Ground-state energy of soft matter in 7 dimensions with the flat-topped repulsion exp(−(r/1.34)³)

Identical classical particles lie in 7 dimensions at mean density 1, with the pair energy v(r) = exp(−(r/1.34)³). They may coincide. Bound e₀, the infimum of the energy per particle e over all periodic configurations, with any cell and any number of particles in it.

Bounds are rounded outwards (lower ones down, upper ones up). Unless stated otherwise, gaps come from the printed bounds, and shares of the gap are rounded so that they add up.

Poisson summation gives, for any smooth and rapidly falling radial h,
e = [ĥ(0) − h(0)]/2 + ½ Σ n (v − h)(r) + ½ Σ m ĥ(k),
where n is the mean number of partners at distance r, m ≥ 0 is the Bragg intensity at |k| > 0 (1 for each reciprocal vector of a lattice), and transforms use exp(−2πik·x). The first term is Cohn and Kumar's bound if h ≤ v and ĥ ≥ 0. Numerically v̂(0) = 101.829, and v̂ dips to −0.21 at k = 0.81, so h = v isn't allowed. The E₇* crystal has its first Bragg shell at 1.346, and putting that at the dip would take (1.346/0.81)⁷ = 35 particles per site.

The best trial crystal from a wider scan, and four of its rivals, with each pair on a site costing v(0) = 1. Both v and e use the unrounded r, and e covers all shells, with the tail bounded.
crystal | per site | first three r (n) on other sites | v(r) | e, at most
D₇⁺ | 40 | 2.241 (2560), 2.395 (3360), 3.28 (17920) | 0.00932, 0.00330, 4.27×10⁻⁷ | 36.986
D₇⁺ | 41 | 2.249 (2624), 2.404 (3444), 3.292 (18368) | 0.00887, 0.00311, 3.65×10⁻⁷ | 36.993
D₇⁺ | 39 | 2.233 (2496), 2.387 (3276), 3.268 (17472) | 0.00980, 0.00351, 5.00×10⁻⁷ | 36.996
D₇⁺ | 42 | 2.256 (2688), 2.412 (3528), 3.303 (18816) | 0.00844, 0.00293, 3.13×10⁻⁷ | 37.018
D₇⁺ | 38 | 2.224 (2432), 2.378 (3192), 3.256 (17024) | 0.0103, 0.00374, 5.87×10⁻⁷ | 37.024

A certificate of degree 3. With x = 0.4πr² and y = πk²/0.4, the transform takes x, x², x³ times e⁻ˣ to 3.5 − y, 15.75 − 9y + y², 86.625 − 74.25y + 16.5y² − y³ times 0.4^(−7/2) e⁻ʸ. So
h = (0.998 + 0.02x + 0.206x² − 0.0209x³) e⁻ˣ has
ĥ = 0.4^(−7/2) (2.5020375 − 0.322175y − 0.13885y² + 0.0209y³) e⁻ʸ.
Interval arithmetic proves h ≤ v and ĥ ≥ 0. It's nearly tight at r = 0 (v = 1.000, h = 0.9980), r = 2.59 (v = 0.0007312, h = 0.0007172) and k = 0.83 (ĥ = 0.00050). With ĥ(0) = 61.814 it gives e₀ ≥ 30.4.

Higher degrees, verified in the same way, with the best of five widths. Gaps are relative to the correlation energy, 13.92, by which the upper bound undercuts the 50.91 of uncorrelated particles. The shells (uncertified) are the first with a weight over 0.001 in the relaxed optimum, the cheapest n, m ≥ 0 that obey Poisson's formula to that degree. No configuration need have them.
degree | x/πr² | r (n) | k (m) | lower bound | gap | seconds (for that width)
3 | 0.4 | 0 (48), 2.59 (1.84×10⁴) | 0.827 (246) | 30.64 | 46% | 0.03
7 | 0.2 | 0 (37.7), 2.327 (6216), 3.453 (6.35×10⁴) | 0.821 (171) | 35.39 | 11% | 0.04
15 | 0.25 | 0 (39.6), 2.318 (5909), 3.352 (4.36×10⁴) | 0.806 (146), 1.166 (1086) | 36.298 | 4.9% | 0.06
27 | 0.5 | 0 (39.5), 2.317 (5860), 3.344 (4.18×10⁴) | 0.805 (145), 1.162 (1032) | 36.340 | 4.6% | 0.1
Degree 41 gave no better verified bound. So 36.340 ≤ e₀ ≤ 36.986.

The gap, from unrounded values, shell by shell in the best trial state:
shell | n or m | share of gap
r = 0 | 39 | 0.2%
r = 2.241 | 2560 | 28.8%
r = 2.395 | 3360 | 21.3%
k = 0.781 | 64 | 20.4%
k = 0.835 | 84 | 22.0%
k = 1.143 | 448 | 1.4%
Farther shells supply 5.9%.

The last h also proves e₀ ≥ 36.84ρ − 0.5 at every density ρ. If no two particles are closer than r₀, h ≤ v is only needed beyond it, and degree 41 gives e ≥ 36.505 for r₀ = 0.1, e ≥ 36.956 for r₀ = 0.2 and e ≥ 37.762 for r₀ = 0.3. So no configuration that keeps all particles 0.3 apart can reach e₀.